BeHe₂⁷⁺ as a symmetric line, lowest π state: a two-sided bound from Temple's inequality, with the next level bounded by Sturmians

An electron moves around these fixed nuclei, with positions (x, y, z) in bohr:
  1: charge 4 at (0, 0, 0)
  2: charge 2 at (0, 0, 1.2)
  3: charge 2 at (0, 0, −1.2)
E is the lowest level that is odd in x. In atomic units, without the constant repulsion between the nuclei, H = −∇²/2 + V, where V is the sum over the nuclei of −(charge)/(distance from the nucleus). The lowest such state is χ = x times a positive function, as it has no nodes beyond those that its symmetry forces. Since ∇²χ = 0, ∇²(χf) = χΔf, where Δf = ∇²f + 2∇χ·∇f/χ.
A variational calculation with many Gaussians gives E ≈ −4.7504 (computed). It guides the search, but the proof does not rely on it. The task is to bound E from both sides, without a basis set. Proved bounds are rounded outwards at each step, and the window comes from the printed bounds.

Let E₁ be the next level among states that are odd in x and even in y and z, as the lowest one is. On these states (H − E)(H − E₁) ≥ 0, as no level lies between. For a trial state with mean ⟨H⟩ < E₁ and variance σ² = ⟨H²⟩ − ⟨H⟩², that gives
  ⟨H⟩ − σ²/(E₁ − ⟨H⟩) ≤ E ≤ ⟨H⟩ (Temple's inequality).
E₁ may be replaced by a proved lower bound that is still above ⟨H⟩, but not by a variational estimate, which is too high. So first bound E₁ from below.

Let T = (k² − ∇²)/2. By the Birman–Schwinger principle, H has as many levels below −k²/2 as −kT⁻¹V has eigenvalues above k. For one nucleus of charge Z, that operator's eigenvalues are Z/n, and its eigenfunctions are the Sturmians of shell n, which are hydrogen-like orbitals that all have the exponent k. Keep the shells n ≤ N on each nucleus, and raise its other eigenvalues to Z/(N + 1). In the inner product ⟨f|T|g⟩, that gives
  −kT⁻¹V ≤ C + F,
where the number C is the sum of Z/(N + 1) over the nuclei, and F is the sum of Z(1/n − 1/(N + 1)) times the projection on each shell that is kept. F has finite rank, so its eigenvalues are those of a small matrix of the Sturmians' overlaps. These are polynomials times exponentials, such as (1 + kR) exp(−kR) for two 1s Sturmians a distance R apart. If C plus F's second largest eigenvalue on these states is at most k, then E₁ ≥ −k²/2. Each step tries one more shell on each group of nuclei, up to N = 3, and keeps the best if it gains enough. Here are the smallest such k, rounded up, as shells are added, where N is listed for the groups of nuclei {1} and {2, 3}:
  N | size of the matrix | C | k | F's two largest eigenvalues | −k²/2, rounded down
  2, 2 | 2 | 2.667 | 2.94 | 0.739, 0.268 | −4.33
  3, 2 | 3 | 2.333 | 2.77 | 1.078, 0.429 | −3.84
  2, 3 | 4 | 2.333 | 2.73 | 0.924, 0.392 | −3.73 (kept)
  3, 3 | 5 | 2.000 | 2.5 | 1.296, 0.496 | −3.13 (kept)
At k = 2.5, the condition was verified in interval arithmetic, which proves E₁ ≥ −3.13.

Terms that are alike share a coefficient, and are written as sums:
  Σ is over all the nuclei
  Σ_A is over nucleus 1
  Σ_B is over nuclei 2 and 3
  Σ_K is over the pairs (1, 2) and (1, 3), 1.2 apart
  Σ_L is over the pair (2, 3), 2.4 apart
Inside a sum, a is the electron's distance from the first nucleus and b from the second. So |∇a| = 1 and Δa = 4/a, and c = ∇a·∇b is the cosine of the angle between the directions to the two nuclei. Also r² = x² + y² + z².

Now take ψ = χP, with P a combination of Slater-like functions, so that Hψ = χ(VP − ΔP/2). The variance is the mean square of Hψ/ψ − ⟨H⟩, the deviation of the local energy. The tables of regions show where that is large, but do not steer the search. Each round scans a fixed list of functions, with exponents and constants sized from the variational calculation, skipping any that are nearly combinations of those in use. Of the candidates that do not raise ⟨H⟩ too far, it keeps the one that gives the least σ². The others shown are sampled afterwards, favouring a low σ² or ⟨H⟩ but leaving out near-ties with the one kept. These rounds are only computed, and the last state is then treated rigorously.

Using the computed E, draw an exponent at random near 0.9√(−2E), and round it. Start with equal orbitals on all the nuclei, P = Σ(exp(−2.7a)).
Then ⟨H⟩ ≈ −4.11 and σ² ≈ 3.6. Temple's correction is about 3.6/0.98 ≈ 3.7.

Round 1. The variance comes from these regions:
  region | probability | share of σ² | mean deviation there
  within 0.5 of nucleus 1 | 4% | 1% | −0.6
  within 0.5 of nucleus 2 or 3 | 7% | 66% | 5
  in between | 87% | 33% | −0.4
  over 2 from every nucleus | 2% | under 0.5% | −0.36
Some of the candidates have these Laplacians:
  f = Σ_K(a exp(−2.7b)), Δf = Σ_K((4/a − 10.8a/b + 7.29a − 5.4c) exp(−2.7b)).
  f = Σ_A(a exp(−2.7a)), Δf = Σ_A((4/a − 16.2 + 7.29a) exp(−2.7a)).
  f = Σ_K(b exp(−2.7a)), Δf = Σ_K((4/b − 10.8b/a + 7.29b − 5.4c) exp(−2.7a)).
  f = Σ_K(exp(−2.16a − 0.54b)), Δf = Σ_K((−8.64/a − 2.16/b + 0.2916(17 + 8c)) exp(−2.16a − 0.54b)).
With the coefficients that minimize σ² for each of the 82 candidates, the results include:
  function | its coefficient | ⟨H⟩ | σ²
  Σ_K(a exp(−2.7b)) | −0.57 | −4.513 | 1.75
  Σ_A(a exp(−2.7a)) | 4.5 | −4.546 | 0.967
  Σ_K(b exp(−2.7a)) | 3.2 | −4.702 | 0.429
  Σ_K(exp(−2.16a − 0.54b)) | 16 | −4.745 | 0.0516
Keep Σ_K(exp(−2.16a − 0.54b)). Rounded, P = Σ(exp(−2.7a)) + 20 Σ_K(exp(−2.16a − 0.54b)).
Then ⟨H⟩ ≈ −4.744 and σ² ≈ 0.053. Temple's correction is about 0.053/1.6 ≈ 0.033.

Round 2. The variance comes from these regions:
  region | probability | share of σ² | mean deviation there
  within 0.5 of nucleus 1 | 9% | 67% | 0.5
  within 0.5 of nucleus 2 or 3 | 1% | 5% | −0.4
  in between | 88% | 26% | −0.05
  over 2 from every nucleus | 2% | 2% | 0.23
Some of the candidates have these Laplacians:
  f = r² exp(−2.7√(1 + r²)), Δf = (10 + 7.29r⁴/(1 + r²) + 2.7r⁴/((1 + r²)√(1 + r²)) − 24.3r²/√(1 + r²)) exp(−2.7√(1 + r²)).
  f = Σ_L(exp(−1.35a − 1.35b)/(a + b)), Δf = Σ_L((−5.4/(a(a + b)) − 5.4/(b(a + b)) + 3.645(1 + c)/(a + b) − 4/(a(a + b)²) − 4/(b(a + b)²) + 5.4(1 + c)/(a + b)² + 4(1 + c)/(a + b)³) exp(−1.35a − 1.35b)).
  f = Σ_B(exp(−2.7a)), Δf = Σ_B((7.29 − 10.8/a) exp(−2.7a)).
  f = Σ_L(exp(−0.54a − 2.16b) + exp(−2.16a − 0.54b)), Δf = Σ_L((−2.16/a − 8.64/b + 0.2916(17 + 8c)) exp(−0.54a − 2.16b) + (−8.64/a − 2.16/b + 0.2916(17 + 8c)) exp(−2.16a − 0.54b)).
  f = Σ_A(exp(−2.7a)), Δf = Σ_A((7.29 − 10.8/a) exp(−2.7a)).
  f = Σ_K(exp(−1.35a − 1.35b)), Δf = Σ_K((−5.4/a − 5.4/b + 3.645(1 + c)) exp(−1.35a − 1.35b)).
With the coefficients that minimize σ² for each of the 81 candidates, the results include:
  function | its coefficient | ⟨H⟩ | σ²
  r² exp(−2.7√(1 + r²)) | no gain (meaning under about 1%)
  Σ_L(exp(−1.35a − 1.35b)/(a + b)) | 160 | −4.7496 | 0.00515
  Σ_B(exp(−2.7a)) | −1.1 | −4.7489 | 0.00817
  Σ_L(exp(−0.54a − 2.16b) + exp(−2.16a − 0.54b)) | −7.4 | −4.7474 | 0.0105
  Σ_A(exp(−2.7a)) | −9.1 | −4.7489 | 0.00817
  Σ_K(exp(−1.35a − 1.35b)) | 34 | −4.7484 | 0.0107
Keep Σ_L(exp(−1.35a − 1.35b)/(a + b)). Rounded, P = Σ(exp(−2.7a)) + 40 Σ_K(exp(−2.16a − 0.54b)) + 160 Σ_L(exp(−1.35a − 1.35b)/(a + b)).
Then ⟨H⟩ ≈ −4.7496 and σ² ≈ 0.0052. Temple's correction is about 0.0052/1.6 ≈ 0.0033.

Round 3. The variance comes from these regions:
  region | probability | share of σ² | mean deviation there
  within 0.5 of nucleus 1 | 8% | 12% | 0.03
  within 0.5 of nucleus 2 or 3 | 1% | 18% | 0.12
  in between | 89% | 57% | −0.01
  over 2 from every nucleus | 2% | 13% | 0.20
Some of the candidates have these Laplacians:
  f = Σ_K(ab exp(−2a − 2b)), Δf = Σ_K((4a/b + 4b/a − 12a − 12b + 2c + 8ab − 4ac − 4bc + 8abc) exp(−2a − 2b)).
  f = Σ_B(a³ exp(−2.7a)), Δf = Σ_B((18a − 27a² + 7.29a³) exp(−2.7a)).
  f = r² exp(−2.7√(2 + r²)), Δf = (10 + 7.29r⁴/(2 + r²) + 2.7r⁴/((2 + r²)√(2 + r²)) − 24.3r²/√(2 + r²)) exp(−2.7√(2 + r²)).
  f = Σ_L((a + b)² exp(−1.35a − 1.35b)), Δf = Σ_L((8(a + b)/a − 5.4(a + b)²/a + 8(a + b)/b − 5.4(a + b)²/b + 4(1 + c) − 10.8(1 + c)(a + b) + 3.645(1 + c)(a + b)²) exp(−1.35a − 1.35b)).
  f = Σ_K(exp(−1.35a − 2.7b)), Δf = Σ_K((−5.4/a − 10.8/b + 1.8225(5 + 4c)) exp(−1.35a − 2.7b)).
With the coefficients that minimize σ² for each of the 80 candidates, the results include:
  function | its coefficient | ⟨H⟩ | σ²
  Σ_K(ab exp(−2a − 2b)) | 7.2 | −4.74963 | 0.00241
  Σ_B(a³ exp(−2.7a)) | −0.23 | −4.74980 | 0.00455
  r² exp(−2.7√(2 + r²)) | −3.0 | −4.74988 | 0.00444
  Σ_L((a + b)² exp(−1.35a − 1.35b)) | −0.18 | −4.74972 | 0.00503
  Σ_K(exp(−1.35a − 2.7b)) | −3.5 | −4.74947 | 0.00303
Keep Σ_K(ab exp(−2a − 2b)). Rounded, P = Σ(exp(−2.7a)) + 25 Σ_K(exp(−2.16a − 0.54b)) + 70 Σ_L(exp(−1.35a − 1.35b)/(a + b)) + 7.2 Σ_K(ab exp(−2a − 2b)).
Then ⟨H⟩ ≈ −4.7497 and σ² ≈ 0.0025. Temple's correction is about 0.0025/1.6 ≈ 0.0016.
One more round finds a smaller σ², but it is below the search's preset floor on σ², so that state is not kept, and the search stops.

For the last state kept, integration with interval arithmetic on boxes, with separate bounds at the nuclei and far away, gives −4.74973 ≤ ⟨H⟩ ≤ −4.74957 and σ² ≤ 0.00250. Temple's correction is at most 0.00250/1.61 ≤ 0.00156, which proves −4.75129 ≤ E ≤ −4.74957, a window of 0.0017.